H⁻ in a trap, lowest ¹Pᵉ state: a moment bootstrap for the energy, and which identities to add

Electrons 1 and 2 move around a fixed nucleus of charge 1. Their distances from it are a and b, and from each other u, and ∇ acts on the coordinates of both. A harmonic trap of frequency 0.03 pulls both towards the nucleus. E is the lowest level with orbital angular momentum 1 and even parity whose spatial wave function is symmetric in 1 and 2. In atomic units
  H = −∇²/2 + V, with V = −1/a − 1/b + 1/u + 9a²/20000 + 9b²/20000.
A large variational calculation gives E ≈ −0.018958 (computed). The task is to prove a lower bound without a basis set.

Use Hylleraas's coordinates s = a + b, t = a − b and u. Let p = ab, and let c = (a² + b² − u²)/(2ab) be the cosine of the angle at the nucleus. So V = 1/u − s/p + 9s²/40000 + 9t²/40000, and the configurations are |t| ≤ u ≤ s. The Cartesian coordinates x₁, y₁, x₂, y₂ are measured from the nucleus. The lowest state with angular momentum 0 about the z axis is unique and has no nodes beyond those that its symmetry forces, so it is χ times a function of s, t and u that is even in t, where χ = (x₁y₂ − y₁x₂)st. As ∇²χ = 0, ∇²(χf) = χΔf, where Δf = ∇²f + 2∇χ·∇f/χ. Then
  |∇s|² = 2, |∇t|² = 2, |∇u|² = 2, ∇s·∇t = 0, ∇s·∇u = s(1 − c)/u, ∇t·∇u = t(1 + c)/u, Δs = 4/s + 4s/p, Δt = 4/t − 4t/p, Δu = 12/u.

Let ψ be the lowest state, ⟨X⟩ the mean of X with weight |ψ|², and g = ∇ ln(ψ/χ). For any function f, ⟨f(H − E)⟩ = 0, which after integrating by parts reads
  ⟨f|g|²/2 + f(V − E) − Δf/4⟩ = 0.
For any vector field Y, integrating by parts gives
  ⟨Y·g + div Y/2⟩ = 0,
where div includes the weight |χ|², so that div(h∇v) = ∇h·∇v + hΔv. Here Y and ∇f must stay bounded near the charges, have no jumps, and grow at most like a power, so that no boundary term is left. The bootstrap keeps a few of these identities, forgets that they come from a wave function, and allows any probability distribution of the configuration and of g that satisfies them. The bound is the lowest energy of any allowed distribution. An identity that this distribution already satisfies can't improve it alone. One that it violates may not either, if other distributions tie with it. To prove a bound, add the identities with multipliers, so that f and Y become sums, and κ multiplies the virial theorem, ⟨|g|²/2 − V′/2⟩ = 0, where V′ is the derivative of V with respect to a dilation, which multiplies each term by its degree in length. Completing the square in g gives
  ⟨f(V − E) − κV′/2 − Δf/4 + div Y/2 − |Y|²/(2(f + κ))⟩ ≤ 0, provided that f ≥ 0 and f + κ ≥ 0.
So if the function in these brackets is nowhere negative with E₀ in place of E, then (E − E₀)⟨f⟩ ≥ 0, and E ≥ E₀. “Proved” means that this was verified rigorously for all configurations by Bernstein subdivision. Proved bounds are rounded down, and the gaps and their percentages come from the bounds and E as printed. Limits are for ε → 0⁺, and a vanishing probability can still add to a mean that is large there. The distributions are rounded, so they meet even the kept identities only to within about 3% of their terms.

Each round scans a list of 25 simple identities for single additions, taking each f with its matching Y. It also looks for groups, by adding all the identities up to some degree and, if they gain, dropping the least useful in turn. It sets aside additions that gain too little, are numerically doubtful, or would bring more than 8 new identities or 20 in all. Of the rest it keeps the one with the largest estimate of ln(old gap/new gap)/(n + 1), even if another has a better bound. Here n is the number of identities added, and the gap is to the computed E. Any other additions shown are picked afterwards, and only if their bounds are worse and don't nearly tie. The tests on the distributions also come afterwards, and play no part in the choice.

Start with (1) and (2):
  (1) f = 1: ⟨|g|²⟩/2 + ⟨1/u⟩ − ⟨s/p⟩ + 9⟨s²⟩/40000 + 9⟨t²⟩/40000 − E = 0.
  (2) Y = ∇s: ⟨∇s·g⟩ + 2⟨1/s⟩ + 2⟨s/p⟩ = 0.
With f = 1 and Y = 0.5∇s, E ≥ −0.068 is proved, which leaves a gap of 0.049 to the computed E.
The allowed distribution with the lowest energy is about this one (computed), which no wave function has:
  probability 1 at s = 16.4, t = 0, u = 16.4 (in line on opposite sides of the nucleus), with g = −0.5∇s
  probability 0.098ε at s = 10 + ε, t = 10, u = 10 (electron 2 at the nucleus, in line on the same side of the nucleus), with g = −0.5∇s

Round 1. Some of the candidate identities, tested on this distribution with E = −0.068:
  (3) The virial theorem, from ⟨[H, G]⟩ = 0 for the generator G of dilations: ⟨|g|²⟩/2 + ⟨1/u⟩/2 − ⟨s/p⟩/2 − 9⟨s²⟩/40000 − 9⟨t²⟩/40000 = 0.
    Here the left side is 0.250 + 0.030 − 0.220 − 0.061 + 0 ≈ −0.001.
  (4) Y = ∇u: ⟨∇u·g⟩ + 6⟨1/u⟩ = 0.
    Here the left side is −1.00 + 0.37 ≈ −0.63.
Adding identities to those kept so far would give (computed):
  (3): no gain (meaning under about 1% of what is left to gain)
  (4): E ≥ −0.042
Keep (4). With f = 1 and Y = 0.505∇s − 0.047∇u, E ≥ −0.042 is proved, which leaves a gap of 0.023.
The allowed distribution with the lowest energy is about this one (computed), which no wave function has:
  probability 0.57 at s = 15.7, t = 0, u = 15.2 (151° apart as seen from the nucleus), with g = −0.505∇s + 0.047∇u
  probability 0.43 at s = 14.4, t = 10.7, u = 10.7 (in line on the same side of the nucleus), with g = −0.505∇s + 0.047∇u

Round 2. Some of the candidate identities, tested on this distribution with E = −0.042:
  (5) f = u: ⟨u|g|²⟩/2 − 3⟨1/u⟩ + 1 − ⟨su/p⟩ + 9⟨s²u⟩/40000 + 9⟨t²u⟩/40000 − E⟨u⟩ = 0.
    Here the left side is 3.01 − 0.23 + 1.00 − 5.06 + 0.70 + 0.12 + 0.56 ≈ 0.10.
  (6) Y = t∇t: ⟨t∇t·g⟩ + 3 − 2⟨t²/p⟩ = 0.
    Here the left side is 0.43 + 3.00 − 4.24 ≈ −0.81.
  (7) Y = u²∇s: ⟨u²∇s·g⟩ + ⟨s(1 − c)⟩ + 2⟨u²/s⟩ + 2⟨su²/p⟩ = 0.
    Here the left side is −171 + 17 + 24 + 128 ≈ −2.
  (8) Y = tu∇t: ⟨tu∇t·g⟩ + ⟨t²(1 + c)/u⟩/2 + 3⟨u⟩ − 2⟨t²u/p⟩ = 0.
    Here the left side is 4.6 + 4.6 + 39.8 − 45.4 ≈ 3.6.
  (9) Y = t²∇s: ⟨t²∇s·g⟩ + 2⟨t²/s⟩ + 2⟨st²/p⟩ = 0.
    Here the left side is −49.7 + 6.8 + 61.1 ≈ 18.2.
  (10) f = s²: ⟨s²|g|²⟩/2 − 3 + ⟨s²/u⟩ − 2⟨s²/p⟩ − ⟨s³/p⟩ + 9⟨s⁴⟩/40000 + 9⟨s²t²⟩/40000 − E⟨s²⟩ = 0.
    Here the left side is 52.6 − 3.0 + 17.6 − 12.2 − 91.1 + 12.0 + 2.3 + 9.6 ≈ −12.2.
  (11) Y = s²∇s: ⟨s²∇s·g⟩ + 4⟨s⟩ + 2⟨s³/p⟩ = 0.
    Here the left side is −219 + 61 + 182 ≈ 24.
  (3) as above.
    Here the left side is 0.231 + 0.039 − 0.206 − 0.052 − 0.011 ≈ 0.001.
  (12) Y = u∇s: ⟨u∇s·g⟩ + ⟨s(1 − c)/u⟩/2 + 2⟨u/s⟩ + 2⟨su/p⟩ = 0.
    Here the left side is −12.6 + 0.6 + 1.7 + 10.1 ≈ −0.2.
Adding identities to those kept so far would give (computed):
  (3), (5), (6), (7), (8), (9), (10) and (11): E ≥ −0.0215
  (3): no gain
  (5) and (12): no gain
Keep (3), (5), (6), (7), (8), (9), (10) and (11). Leaving one of them out would give, for example (computed):
  (5), (6), (7), (8), (9), (10) and (11) alone: E ≥ −0.0225
  (3), (5), (6), (7), (8), (9) and (10) alone: E ≥ −0.0302
With f = 1 + 0.096u + 0.008s², Y = (0.665 + 0.005s² + 0.0014t² + 0.0017u²)∇s + (0.0035tu − 0.044t)∇t − 0.146∇u and κ = 0.4, E ≥ −0.0217 is proved, which leaves a gap of 0.0027.
The allowed distribution with the lowest energy is about this one (computed), which no wave function has:
  probability 0.74 at s = 15.3, t = 6.6, u = 10.5 (73° apart as seen from the nucleus), with g = −0.487∇s + 0.011∇t + 0.034∇u
  probability 0.11 at s = 18.3, t = 12.7, u = 18.3 (in line on opposite sides of the nucleus), with g = −0.537∇s − 0.044∇t + 0.025∇u
  probability 0.1 at s = 8.7, t = 6.5, u = 8.7 (in line on opposite sides of the nucleus), with g = −0.433∇s + 0.031∇t + 0.051∇u
  probability 0.05 at s = 21, t = 0, u = 21 (in line on opposite sides of the nucleus), with g = −0.521∇s + 0.021∇u

Round 3. Some of the candidate identities, tested on this distribution with E = −0.0217:
  (12) as above.
    Here the left side is −11.1 + 0.6 + 1.5 + 8.9 ≈ −0.1.
  (13) f = s: ⟨s|g|²⟩/2 − ⟨1/s⟩ + ⟨s/u⟩ − ⟨s/p⟩ − ⟨s²/p⟩ + 9⟨s³⟩/40000 + 9⟨st²⟩/40000 − E⟨s⟩ = 0.
    Here the left side is 3.43 − 0.07 + 1.34 − 0.40 − 5.59 + 0.87 + 0.19 + 0.33 ≈ 0.10.
  (14) Y = s∇s: ⟨s∇s·g⟩ + 3 + 2⟨s²/p⟩ = 0.
    Here the left side is −14.4 + 3.0 + 11.2 ≈ −0.2.
  (15) Y = u∇u: ⟨u∇u·g⟩ + 7 = 0.
    Here the left side is −7.04 + 7.00 ≈ −0.04.
Adding identities to those kept so far would give (computed):
  (12) and (13): E ≥ −0.02069
  (14): E ≥ −0.02108
  (15): no gain
  (13) and (14): E ≥ −0.02104
Keep (12) and (13). Leaving one of them out would give, for example (computed):
  (12) alone: E ≥ −0.02143
  (13) alone: E ≥ −0.02104
With f = 1 + 0.05s + 0.145u + 0.00244s², Y = (0.6962 + 0.04u + 0.0031s² + 0.00157t² + 0.001u²)∇s + (0.0035tu − 0.0442t)∇t − 0.1253∇u and κ = 0.4, E ≥ −0.02075 is proved, which leaves a gap of 0.0018.
The allowed distribution with the lowest energy is about this one (computed), which no wave function has:
  probability 0.311 at s = 17.4, t = 5.1, u = 12.4 (86° apart as seen from the nucleus), with g = −0.484∇s + 0.00085∇t + 0.026∇u
  probability 0.31 at s = 12.9, t = 6.2, u = 9.9 (86° apart as seen from the nucleus), with g = −0.454∇s + 0.015∇t + 0.032∇u
  probability 0.14 at s = 19.6, t = 11.5, u = 19.6 (in line on opposite sides of the nucleus), with g = −0.53∇s − 0.046∇t + 0.02∇u
  probability 0.11 at s = 11.5, t = 7.1, u = 7.1 (in line on the same side of the nucleus), with g = −0.457∇s + 0.041∇t + 0.038∇u
  probability 0.11 at s = 11.4, t = 8.3, u = 11.4 (in line on opposite sides of the nucleus), with g = −0.455∇s + 0.0091∇t + 0.032∇u
  probability 0.019 at s = 21, t = 10, u = 10 (in line on the same side of the nucleus), with g = −0.547∇s + 0.018∇t + 0.025∇u

Round 4. Some of the candidate identities, tested on this distribution with E = −0.02075:
  (16) Y = su∇u: ⟨su∇u·g⟩ + ⟨s(15 − c)⟩/2 = 0.
    Here the left side is −123 + 114 ≈ −9.
  (17) Y = s∇u: ⟨s∇u·g⟩ + ⟨s(13 − c)/u⟩/2 = 0.
    Here the left side is −8.64 + 8.49 ≈ −0.15.
  (18) Y = st∇t: ⟨st∇t·g⟩ + 3⟨s⟩ − 2⟨st²/p⟩ = 0.
    Here the left side is 0.7 + 45.2 − 43.7 ≈ 2.2.
  (19) f = u²: ⟨u²|g|²⟩/2 − 7 + ⟨u⟩ − ⟨su²/p⟩ + 9⟨s²u²⟩/40000 + 9⟨t²u²⟩/40000 − E⟨u²⟩ = 0.
    Here the left side is 34.7 − 7.0 + 11.9 − 55.3 + 9.8 + 2.5 + 3.2 ≈ −0.2.
Adding identities to those kept so far would give (computed):
  (16): E ≥ −0.02046
  (17): E ≥ −0.02060
  (18): E ≥ −0.02034
  (19): E ≥ −0.02064
Keep (18). With f = 1 + 0.03s + 0.143u + 0.0028s², Y = (0.643 + 0.035u + 0.003s² + 0.00124t² + 0.0011u²)∇s + (−0.0464t + 0.0008st + 0.0028tu)∇t − 0.111∇u and κ = 0.3, E ≥ −0.0204 is proved, which leaves a gap of 0.0014.
The allowed distribution with the lowest energy is about this one (computed), which no wave function has:
  probability 0.464 at s = 11.6, t = 6.1, u = 9.8 (102° apart as seen from the nucleus), with g = −0.45∇s + 0.017∇t + 0.032∇u
  probability 0.17 at s = 18.6, t = 0, u = 14.4 (101° apart as seen from the nucleus), with g = −0.494∇s + 0.023∇u
  probability 0.13 at s = 18.4, t = 12.7, u = 18.4 (in line on opposite sides of the nucleus), with g = −0.529∇s − 0.046∇t + 0.02∇u
  probability 0.13 at s = 18.3, t = 9.8, u = 9.8 (in line on the same side of the nucleus), with g = −0.529∇s + 0.01∇t + 0.027∇u
  probability 0.072 at s = 12.9, t = 8, u = 8 (in line on the same side of the nucleus), with g = −0.477∇s + 0.033∇t + 0.034∇u
  probability 0.034 at s = 21, t = 0, u = 21 (in line on opposite sides of the nucleus), with g = −0.517∇s + 0.018∇u

Round 5. Some of the candidate identities, tested on this distribution with E = −0.0204:
  (14) as above.
    Here the left side is −14.2 + 3.0 + 11.1 ≈ −0.1.
  (20) Y = u²∇u: ⟨u²∇u·g⟩ + 8⟨u⟩ = 0.
    Here the left side is −109 + 96 ≈ −13.
Adding identities to those kept so far would give (computed):
  (14): E ≥ −0.02032
  (20): E ≥ −0.02012
Keep (20). With f = 1 + 0.03s + 0.209u + 0.0022s², Y = (0.6381 + 0.06u + 0.0028s² + 0.0014t² + 0.00162u²)∇s + (−0.05782t + 0.0009st + 0.00364tu)∇t + (−0.095 − 0.00013u²)∇u and κ = 0.4, E ≥ −0.02016 is proved, which leaves a gap of 0.0012.
One more round was tried, but did not end in a better proved bound.

With 15 identities, the gap is 2.5% of the first one.